Two-mode Rabi model with a Kerr term and a cross-Kerr term: bounds on ⟨a†a⟩

A doublet (σz = ±1, σ₊ = σ₋† = |↑⟩⟨↓|) couples to untruncated oscillators a and b. In units of a's quantum,
H = a†a + b†b + 0.25σz + 0.05a†²a² + 0.1a†a b†b + 0.6(ab + a†b†)(σ₊ + σ₋).
Enclose ⟨a†a⟩ in the lowest of the states that H connects to |0,0,↓⟩ (no quanta in a, none in b).

Bounds are rounded outwards (lower ones down, upper ones up), and pivots are rounded down. Widths come from the printed numbers.

abσ₊ annihilates |0,0,↓⟩, and a†b†σ₊ and a†b†σ₋ alternately generate |0,0,↓⟩, |1,1,↑⟩, |2,2,↓⟩, |3,3,↑⟩, |4,4,↓⟩, …. In this chain d(n) = ⟨n|H|n⟩ and β(n) = ⟨n−1|H|n⟩², counting sites from 0.
|2j,2j,↓⟩: d(2j) = 2j + 2j − 0.25 + 0.05(2j)(2j−1) + 0.1(2j)² = 0.6j² + 3.9j − 0.25, β(2j) = 0.36(2j)².
|2j+1,2j+1,↑⟩: d(2j+1) = (2j+1) + (2j+1) + 0.25 + 0.05(2j+1)(2j) + 0.1(2j+1)² = 0.6j² + 4.5j + 2.35, β(2j+1) = 0.36(2j+1)².
Thus d = −0.25, 2.35, 4.25, 7.45, 9.95, 13.75, 16.85, 21.25, … and β = 0, 0.36, 1.44, 3.24, 5.76, 9, 12.96, 17.64, ….

The lowest state is a trial state for H + εa†a, whose lowest level therefore obeys E(ε) ≤ E(0) + ε⟨a†a⟩. So E(0) is needed from above, and E(±ε) from below. The state ψ = (200, −50, 14, −3) has Σψ² = 42705 and Σdψ² = −10000 + 5875 + 833 + 67.05 = −3224.95, and the links subtract 2(10000√0.36 + 700√1.44 + 42√3.24) ≥ 13831.2, so ⟨H⟩ ≤ (−3224.95 − 13831.2)/42705 ≤ −0.3993. Its own value of a†a, (2500 + 392 + 27)/42705 ≈ 0.0684, is no bound.

For ε = 0.05, d(2j) = 0.6j² + 4j − 0.25 and d(2j+1) = 0.6j² + 4.6j + 2.4. For any weight q > 0, a link can lower the energy by at most qψ(n)² + (β/q)ψ(n−1)², by a completed square. So H ≥ diag R, with R(n) = d(n) − q(n) − β(n+1)/q(n+1) and q(0) = 0. The weights q(2j) = 2(2j) and q(2j+1) = 2(2j+1) give
R(2j) = 0.6j² + 4j − 0.25 − 2(2j) − 0.18(2j+1) = 0.6j² − 0.36j − 0.43,
R(2j+1) = 0.6j² + 4.6j + 2.4 − 2(2j+1) − 0.18(2j+2) = 0.6j² + 0.24j + 0.04.
Beyond site 3, R(n) ≥ R(4) = 1.25 ≥ x = −0.3964, so there the pivots of H − x, eliminated inwards by p(n) = d(n) − x − β(n+1)/p(n+1), are at least q(n). From q(4) = 8, rounding down:
p(3): 7.9964 − 5.76/8 → 7.2764
p(2): 4.7464 − 3.24/7.2764 → 4.3011
p(1): 2.7964 − 1.44/4.3011 → 2.4616
p(0): 0.1464 − 0.36/2.4616 → 0.0001
All are positive, so E(0.05) ≥ −0.3964.

For ε = −0.05, d(2j) = 0.6j² + 3.8j − 0.25 and d(2j+1) = 0.6j² + 4.4j + 2.3. The same q gives R(2j) = 0.6j² − 0.56j − 0.43 and R(2j+1) = 0.6j² + 0.04j − 0.06. Beyond site 3, R(n) ≥ R(4) = 0.85 ≥ x = −0.4033, and from q(4) = 8:
p(3): 7.7033 − 5.76/8 → 6.9833
p(2): 4.5533 − 3.24/6.9833 → 4.0893
p(1): 2.7033 − 1.44/4.0893 → 2.3511
p(0): 0.1533 − 0.36/2.3511 → 0.0001
So E(−0.05) ≥ −0.4033.

Hence ⟨a†a⟩ ≥ (−0.3964 + 0.3993)/0.05 = 0.058 and ⟨a†a⟩ ≤ (−0.3993 + 0.4033)/0.05 = 0.08. With more digits in the energies, and ⟨a†a⟩ ≈ 0.0687 as the scale:
last site kept | ε | lower | upper | width/⟨a†a⟩
1 | ±0.1 | −0.14 | 1.09 | 18
1 | ±0.01 | −1.83 | 1.95 | 55
1 | ±0.001 | −18.8 | 18.9 | 549
3 | ±0.1 | 0.063 | 0.075 | 0.17
3 | ±0.01 | 0.048 | 0.089 | 0.60
3 | ±0.001 | −0.13 | 0.27 | 5.8
8 | ±0.1 | 0.0653 | 0.0724 | 0.10
8 | ±0.01 | 0.06830 | 0.06901 | 0.010
8 | ±0.001 | 0.068616 | 0.068687 | 0.0010

The curvature −E″(0) ≈ 0.070 adds about 0.070|ε| to the width at small ε, while errors in the energies are divided by |ε|. From the row with last site 8 and ε = ±0.001, 0.068616 ≤ ⟨a†a⟩ ≤ 0.068687.